Proving the ground-state spin of a dimer of face-sharing t₂g ions with five electrons as the crystal field varies

The cluster has six orbitals and five electrons, with model parameters in eV:
- ions A and B: orbitals a, e and e′ at ε = 0, with e and e′ raised by 0.5; U = 2, J = 0.3
Each atom has Σ εᵢnᵢ + U Σ nᵢ↑nᵢ↓, plus Kanamori's (U − 5J/2)nᵢnⱼ − 2J Sᵢ·Sⱼ + J(c†ᵢ↑c†ᵢ↓cⱼ↓cⱼ↑ + h.c.) for each pair of its orbitals. The hopping −t Σσ (c†ᵢσ cⱼσ + h.c.) has t = 0.6 for A(a)–B(a); t = −0.15 for A(e)–B(e) and A(e′)–B(e′).

Let H(λ) be this Hamiltonian with λ eV added to the levels of A(e′) and B(e′). E(S) is the finite model's lowest energy with five electrons and total spin S. Which spin is lowest at each point of 0 ≤ λ ≤ 1.5?

Lower bounds are rounded down (after a tiny safety margin that can shift even round values), intervals where the spin is proved are rounded inwards, and those that contain a crossing outwards. Percentages come from the printed intervals.

Values on a grid prove nothing in between, but each E is a minimum of functions linear in λ, and so is concave. It therefore lies above the chord through any two lower bounds, between their points, and below the straight line ⟨H(λ)⟩ of any one trial state, whose slope is that state's occupation of the raised orbitals. The lower bounds below come from verified Cholesky factorizations (the numbers of multiplets are 210 for S = 1/2 and 84 for S = 3/2; 0.2 s in all), and the lines from the lowest state at each point, rounded upwards.

λ | E(1/2) ≥ | line above E(1/2) | E(3/2) ≥ | line above E(3/2) | other spins ≥
0 | 5.3138 | 5.3139 + 1.965λ | 5.3756 | 5.3757 + 1.9997λ | 5.7499
0.5 | 5.8158 | 5.3145 + 1.0028λ | 5.8770 | 5.3761 + 1.0021λ | 6.2499
0.65 | 5.9662 | 5.3148 + 1.0024λ | 5.9684 | 5.954 + 0.0223λ | 6.3999
0.655 | 5.9712 | 5.3148 + 1.0024λ | 5.9685 | 5.9541 + 0.0221λ | 6.4049
0.8 | 6.0213 | 6.0057 + 0.0197λ | 5.9714 | 5.957 + 0.0182λ | 6.5499
1 | 6.0248 | 6.0096 + 0.0154λ | 5.9746 | 5.9604 + 0.0144λ | 6.7499
1.5 | 6.0307 | 6.017 + 0.0093λ | 5.9802 | 5.9673 + 0.0087λ | 7.2499

The lines above E(3/2) from λ = 1 and 1.5 meet at λ ≈ 1.211, at a height of 5.9778. The nearest rival chord, under E(1/2), is at 6.0273 there and clears both ends too, so S = 3/2 on that whole interval. Between λ = 0 and 0.5, the chord under E(3/2) minus the line 5.3139 + 1.965λ above E(1/2) goes from 0.0617 to −0.4194, which gives S = 1/2 from 0 up to 0.064. The points were chosen one at a time, each near the middle of a long stretch that was still open. Using every interval's chords and the lines from its two ends, they decide this much:

point added | proved | share of the range left open
0 and 1.5 | S = 1/2 on (0, 0.03); S = 3/2 on (1.4, 1.5) | 91%
1 | S = 1/2 on (0, 0.04); S = 3/2 on (0.93, 1.5) | 59%
0.5 | S = 1/2 on (0, 0.57); S = 3/2 on (0.88, 1.5) | 21%
0.8 | S = 1/2 on (0, 0.58); S = 3/2 on (0.73, 1.5) | 10%
0.65 | S = 1/2 on (0, 0.652); S = 3/2 on (0.657, 1.5) | 0.33%
0.655 | S = 1/2 on (0, 0.65207); S = 3/2 on (0.65232, 1.5) | 0.017%

The doublet and the quartet cross somewhere in 0.65207 ≤ λ ≤ 0.65232. At λ = 0.65 their lines' slopes are 1.0024 and 0.0223, so raising λ favours the quartet.